Certifying the spin gap of pentadienal in the Hubbard model

The molecule is C₅H₆O, with the SMILES C=CC=CC=O. Its six heavy atoms, numbered in that order, have one π orbital each, and the five bonds are 1–2–3–4–5–6. The Hamiltonian is H = −t Σ hᵢⱼ + Σ εᵢnᵢ + U Σ nᵢ↑nᵢ↓, where hᵢⱼ = Σσ (c†ᵢσ cⱼσ + h.c.) hops along a bond. Here t = 1 and U = 2, so energies are in units of t. The site energy εᵢ is −1 on oxygen 6, and 0 elsewhere.

For six π electrons in this finite lattice model, E(S) is the lowest energy with total spin S. Which spin lies lowest, and by how much?

Bounds are rounded outwards (lower ones down, upper ones up, after a tiny safety margin that can shift even round values). Gaps and percentages come from the rounded numbers.

The Hückel levels are −1.942, −1.497, −0.709, 0.241, 1.136 and 1.771, so six free electrons close a shell below a gap of 0.950. Atom by atom, the frontier orbitals are (0.52, 0.37, −0.26, −0.55, −0.13, 0.46) at −0.709 and (0.55, −0.13, −0.52, 0.26, 0.46, −0.37) at 0.241.

S | multiplets | free electrons | E(S) ≤ (numerical eigenvector)
0 | 175 | −8.30 | −5.659
1 | 189 | −7.35 | −5.051
2 | 35 | −4.71 | −3.328
3 | 1 | −1.00 | −0.999

The trial states suggest Δ = E(1) − E(0) ≈ 0.608, but a positive lower bound on Δ needs a lower bound on E(1) above −5.659. We minimize ⟨H⟩ over moments for which ⟨A†B⟩ is a positive semidefinite matrix, and verify the dual solution in interval arithmetic. The sector enters as ⟨A†Z⟩ = 0 for Z = Σnᵢ − 6 and the total Sᶻ − S and S⁺, which annihilate a multiplet's top state. Rung 0 draws A and B from 1, cᵢσ, nᵢ, nᵢ↑nᵢ↓, cᵢ↑cᵢ↓ and the spins Sᵢ, and each later rung adds a family, all together with adjoints, spin-rotated images and i ↔ j.

rung | added | moments | seconds | E(0) ≥ | E(1) ≥ | Δ ≥ | Δ ≤
0 | – | 117 and 213 | 0.2 | −7.988 | −7.098 | −1.439 | 2.937
1 | nᵢ↓cᵢ↑ on the 6 atoms | 162 and 303 | 0.2 | −5.856 | −5.239 | 0.420 | 0.805
2 | Sᶻᵢcⱼ↑ + S⁻ᵢcⱼ↓ on the 5 bonds | 278 and 547 | 0.5 | −5.735 | −5.121 | 0.538 | 0.684
3 | Sᶻᵢcₖ↑ + S⁻ᵢcₖ↓ on the 4 pairs i, k two bonds apart | 406 and 851 | 1.3 | −5.694 | −5.109 | 0.550 | 0.643
4 | nᵢcⱼ↑ on the 5 bonds | 602 and 1257 | 3.9 | −5.687 | −5.081 | 0.578 | 0.636
5 | c†ᵢσ cⱼσ′ and cᵢσ cⱼσ′ on the 5 bonds | 692 and 1503 | 5.5 | −5.685 | −5.080 | 0.579 | 0.634
6 | c†ⱼ↓cᵢ↑cᵢ↓ on the 5 bonds | 926 and 1977 | 8.0 | −5.670 | −5.064 | 0.595 | 0.619

Rung 1 is the first to prove Δ > 0, and the last bracket is 3.9% as wide as the expected gap. For the other spins, rung 0 without the condition on S⁺ gives E(S) ≥ −4.604 for all S ≥ 2. So the ground state is a singlet, and these bounds put every other spin at least 0.595 higher. Here the sectors are small enough for verified Cholesky factorizations of H − E. With the numerical eigenvectors they give −5.6600 ≤ E(0) ≤ −5.6599 and −5.0519 ≤ E(1) ≤ −5.0518, so 0.6080 ≤ Δ ≤ 0.6082. The differences of each rung's two lower bounds, 0.617, 0.614, 0.585, 0.606, 0.605 and 0.606 from rung 1 on, are only estimates. At rung 6, a rotation-invariant mixture with only ⟨S²⟩ ≥ 2 has 926 moments and gives E(1) ≥ −5.369, a loss of 0.305. Keeping Sᶻ = 1 but dropping the condition on S⁺ gives −5.064, with no loss at these digits.

Some uncertified moments at rung 6, beside the trial states', are:

moment | S = 0, optimum | S = 0, trial | S = 1, optimum | S = 1, trial
⟨Sᶻ₁⟩ | 0.000 | 0.000 | 0.327 | 0.331
⟨Sᶻ₂⟩ | 0.000 | 0.000 | 0.015 | 0.010
⟨Sᶻ₃⟩ | 0.000 | 0.000 | 0.173 | 0.175
⟨Sᶻ₄⟩ | 0.000 | 0.000 | 0.202 | 0.205
⟨Sᶻ₅⟩ | 0.000 | 0.000 | 0.011 | 0.006
⟨Sᶻ₆⟩ | 0.000 | 0.000 | 0.272 | 0.273
⟨h₁₂⟩ | 1.584 | 1.597 | 1.065 | 1.068
⟨h₂₃⟩ | 0.907 | 0.897 | 1.338 | 1.350
⟨h₃₄⟩ | 1.457 | 1.463 | 0.772 | 0.753
⟨h₄₅⟩ | 0.927 | 0.918 | 1.260 | 1.266
⟨h₅₆⟩ | 1.573 | 1.584 | 1.201 | 1.210
electrons per orbital at −1.497 | 1.916 | 1.919 | 1.867 | 1.872
electrons per orbital at −0.709 | 1.816 | 1.821 | 1.075 | 1.066
electrons per orbital at 0.241 | 0.200 | 0.191 | 0.960 | 0.969
electrons per orbital at 1.136 | 0.081 | 0.081 | 0.115 | 0.107

For other values of U the first rungs give these lower bounds on Δ.

U | E(0) ≤ | E(1) ≤ | difference | rung 1 | rung 2 | rung 3 | rung 4 | rung 5 | rung 6
1 | −6.827 | −6.072 | 0.755 | 0.690 | 0.731 | 0.736 | 0.746 | 0.746 | 0.751
4 | −4.127 | −3.716 | 0.411 | 0.094 | 0.304 | 0.326 | 0.354 | 0.356 | 0.377
8 | −2.774 | −2.540 | 0.234 | −0.038 | 0.139 | 0.181 | 0.190 | 0.192 | 0.204
16 | −1.922 | −1.801 | 0.121 | −0.032 | 0.057 | 0.094 | 0.097 | 0.099 | 0.102